Bose–Bose mixture on the Laves graph at filling 1 + 1

Each site of the infinite Laves graph (the cubic (10,3)-a net) holds any number of bosons a and b, with n = n_a + n_b. A site has 3 neighbours.
H = −Σ_⟨ij⟩ K_ij + Σ u_i, with K_ij = a_i†a_j + ¼b_i†b_j + h.c. and u = 10n_a(n_a − 1) + 10n_b(n_b − 1) + 30n_a n_b.
Bound e, the lowest energy per site at mean density ⟨n_a⟩ = 1 and ⟨n_b⟩ = 1.

Bounds and percentage ranges are rounded outwards (lower ends down, upper ends up). Gaps and other percentages come from the printed numbers.

Anderson's bound writes H as a sum of overlapping cluster Hamiltonians h, each at least its lowest level. A chemical potential handles the density: replacing u by v = u − 23n_a − 24n_b shifts e by −47. Each h conserves N = Σ n, so small N can be diagonalized (levels at or near the minimum are rounded down, to certified floors). For the tail of large N, h is bounded by a sum of one-site floors, since K_ij ≤ κ_i + κ_j with κ = n_a + ¼n_b, and minimizing over the composition gives u ≥ 10n² − 10n. Of the coefficients of n_a and n_b, the lower is used for n.
A bond has h = −K₁₂ + (1/3)(v₁ + v₂). On |ab, ab⟩, |a², b²⟩, |ab², a⟩, |a²b, b⟩, |a²b², 0⟩ (symmetrized) it is [−34/3, 0, −1/2, −2, 0; 0, −18, −√2, −¼√2, 0; −1/2, −√2, −14/3, 0, −√2; −2, −¼√2, 0, −14/3, −¼√2; 0, 0, −√2, −¼√2, 22]. For N = 0…4 the lowest levels, with their (N_a, N_b), are 0, −8.667 (1, 0), −16.037 (0, 2), −18.527 (3, 0), −18.8295 (4, 0). For whole n the floor is (10/3)n² − 12n ≥ 5n − 21 on each end, so h ≥ 5N − 42, which is at least −17 from N = 5 on. So e ≥ 47 + 3/2 × (−18.8295) ≥ 18.755.

Trial states bound e from above. The best Gutzwiller product of one-site states that was found without phase separation has n = 2. On-site energy 20 and hopping 0 give, allowing 0.001 for rounding errors, e ≤ 20.001. Products of clusters of 2 sites, holding 1/3 of the bonds, give 19.845. Those of 3 sites, holding 4/9 of the bonds, give 19.791. Separating the species, each at density 2, in a Mott state dressed with particle–hole pairs, gives 1/2 × 19.205 + 1/2 × 19.945, or e ≤ 19.575.

In the table, a cluster's bonds first have equal weights within a class, each with its share of its ends. Then each u, n_a, n_b and bond gets its own weight. The chemical potential is optimized for every entry. Sectors up to the listed N are certified one by one, on symmetric states, which hold the lowest level by Perron–Frobenius. A star is all the bonds at one site. Gaps from the reweighted bounds to 19.575 are relative to T = 0.757, the size of the retained hopping energy in the phase-separated state.
clusters | sites | N ≤ | states in the largest sector | e ≥ (equal) | e ≥ (reweighted) | gap | seconds
bonds | 2 | 18 | 50 | 18.794 | 18.794 | 103% | 0.5
pairs of adjacent bonds | 3 | 9 | 162 | 19.080 | 19.131 | 59% | 0.8
stars | 4 | 12 | 1307 | 19.237 | 19.288 | 38% | 3

Once averaged over the lattice's symmetries, a state has the same ⟨n⟩, ⟨u⟩ and ⟨K⟩ throughout each class, and reweighting exploits that. The optimum of the equally weighted stars has these uncertified averages:
part | averages | its best share of the class's u or K
α: 1 site of degree 3 | ⟨n⟩ = 2.00, ⟨u⟩ = 21.00 | 0.71
β: 3 sites of degree 1 | ⟨n⟩ = 2.00, ⟨u⟩ = 20.58 | 0.29
3 bonds α–β | ⟨K⟩ = 1.03 | 1.00
After reweighting, ⟨u⟩ = 20.83 on sites and ⟨K⟩ = 1.03 on bonds. Leaving the weights of n or of u unoptimized gives 19.249 or 19.237. With all weights free, also making equivalent sites agree on every P(n) up to n = 5 adds nothing visible. At the reweighted optimum (19.288) the 4-site cluster has N = 8. Thus 19.288 ≤ e ≤ 19.575, and the Gutzwiller bound is too high by 56% to 95% of T.

With the hopping scaled by s, using reweighted stars:
s | e ≥ | Gutzwiller e ≤
1/4 | 19.966 | 20.001
1/2 | 19.847 | 20.001
3/4 | 19.623 | 20.001
5/4 | 18.858 | 20.001
3/2 | 18.357 | 19.953
2 | 17.213 | 19.635
As e is concave in s, the true hopping energy at s = 1 is at least (17.213 − 19.575)/1 = −2.362 and at most (19.575 − 19.847)/0.5 = −0.544.